Bazley's bounds for two particles on a 3-sphere, with Lorentzian repulsion

Two spin-½ fermions on the surface of a 3-sphere in ℝ⁴ have H = −½(∇₁² + ∇₂²) + V, with V = 5/(1 + r²) along the chord r, for unit radius. E is the lowest level of symmetry ¹Fᵉ, whose states are functions of r times (ζ₁z₂ − ζ₂z₁)(ζ₁² − ζ₂²), with ζ = x + iy.

Bounds are rounded outwards (lower ones down, upper ones up). Gaps come from the printed numbers.

Write the state as f(r) times the free state with orbital momenta 1 and 3. On f, H = 9 + K + V, and means ⟨…⟩ have the weight r⁶(4 − r²)^(5/2) on [0, 2]. Here Krᵏ = ¼k(k + 12) rᵏ − k(k + 5) rᵏ⁻², so Kr² = −14 + 7r² and Kr⁴ = −36r² + 16r⁴. ⟨Krᵏ⟩ = 0 gives ⟨r²⟩ = 2, ⟨r⁴⟩ = 9/2, ⟨r⁶⟩ = 11, ⟨r⁸⟩ = 143/5 and ⟨r¹⁰⟩ = 78.

K has eigenfunctions f₀ = 1, f₁ = 1 − (1/2)r² and f₂ = 1 − (8/7)r² + (2/7)r⁴, at 0, 7 and 16, and ⟨f₁²⟩ = ⟨1 − r² + (1/4)r⁴⟩ = 1 − 2 + 9/8 = 1/8 and ⟨f₂²⟩ = ⟨1 − (16/7)r² + (92/49)r⁴ − (32/49)r⁶ + (4/49)r⁸⟩ = 1 − 32/7 + 414/49 − 352/49 + 572/245 = 1/35. If P projects on the first n, Schwarz's inequality gives Bazley's V ≥ P(PV⁻¹P)⁻¹P. K plus this smaller operator is an n × n matrix with all other levels untouched, so its levels are lower bounds. V⁻¹ = (1 + r²)/5 needs
⟨f₀|1 + r²|f₀⟩ = ⟨1 + r²⟩ = 1 + 2 = 3
⟨f₀|1 + r²|f₁⟩ = ⟨1 + (1/2)r² − (1/2)r⁴⟩ = 1 + 1 − 9/4 = −1/4
⟨f₁|1 + r²|f₁⟩ = ⟨1 − (3/4)r⁴ + (1/4)r⁶⟩ = 1 − 27/8 + 11/4 = 3/8
⟨f₀|1 + r²|f₂⟩ = ⟨1 − (1/7)r² − (6/7)r⁴ + (2/7)r⁶⟩ = 1 − 2/7 − 27/7 + 22/7 = 0
⟨f₁|1 + r²|f₂⟩ = ⟨1 − (9/14)r² − (11/14)r⁴ + (5/7)r⁶ − (1/7)r⁸⟩ = 1 − 9/7 − 99/28 + 55/7 − 143/35 = −1/20
⟨f₂|1 + r²|f₂⟩ = ⟨1 − (9/7)r² − (20/49)r⁴ + (60/49)r⁶ − (4/7)r⁸ + (4/49)r¹⁰⟩ = 3/35.
Normalized, V⁻¹ ≈ [[0.6000, −0.1414, 0], [−0.1414, 0.6000, −0.1673], [0, −0.1673, 0.6000]], which is inverted before rounding.
n = 1 gives the level 5/3 ≈ 1.667 < 7, so E − 9 ≥ 1.666.
For n = 2, inverting and adding K gives [[1.765, 0.416], [0.416, 8.765]], with lowest eigenvalue 5.265 − √(3.5² + 0.416²) ≈ 1.740 < 16, so E − 9 ≥ 1.740.
For n = 3, inverting and adding K gives [[1.7735, 0.4533, 0.1264], [0.4533, 8.9231, 0.5363], [0.1264, 0.5363, 17.8162]], with lowest eigenvalue 1.744 < 27, so E − 9 ≥ 1.744.

Rayleigh–Ritz in the same functions gives upper bounds. Here are the bounds on E − 9, with gaps relative to V's shift of this level, about 1.74.
n | lower | upper | gap
1 | 1.666 | 1.775 | 6.3%
2 | 1.7400 | 1.7455 | 0.32%
4 | 1.744716 | 1.744762 | 0.0026%
8 | 1.7447585810 | 1.7447585908 | 5.6×10⁻⁷%
Altogether 10.7447585810 ≤ E ≤ 10.7447585908.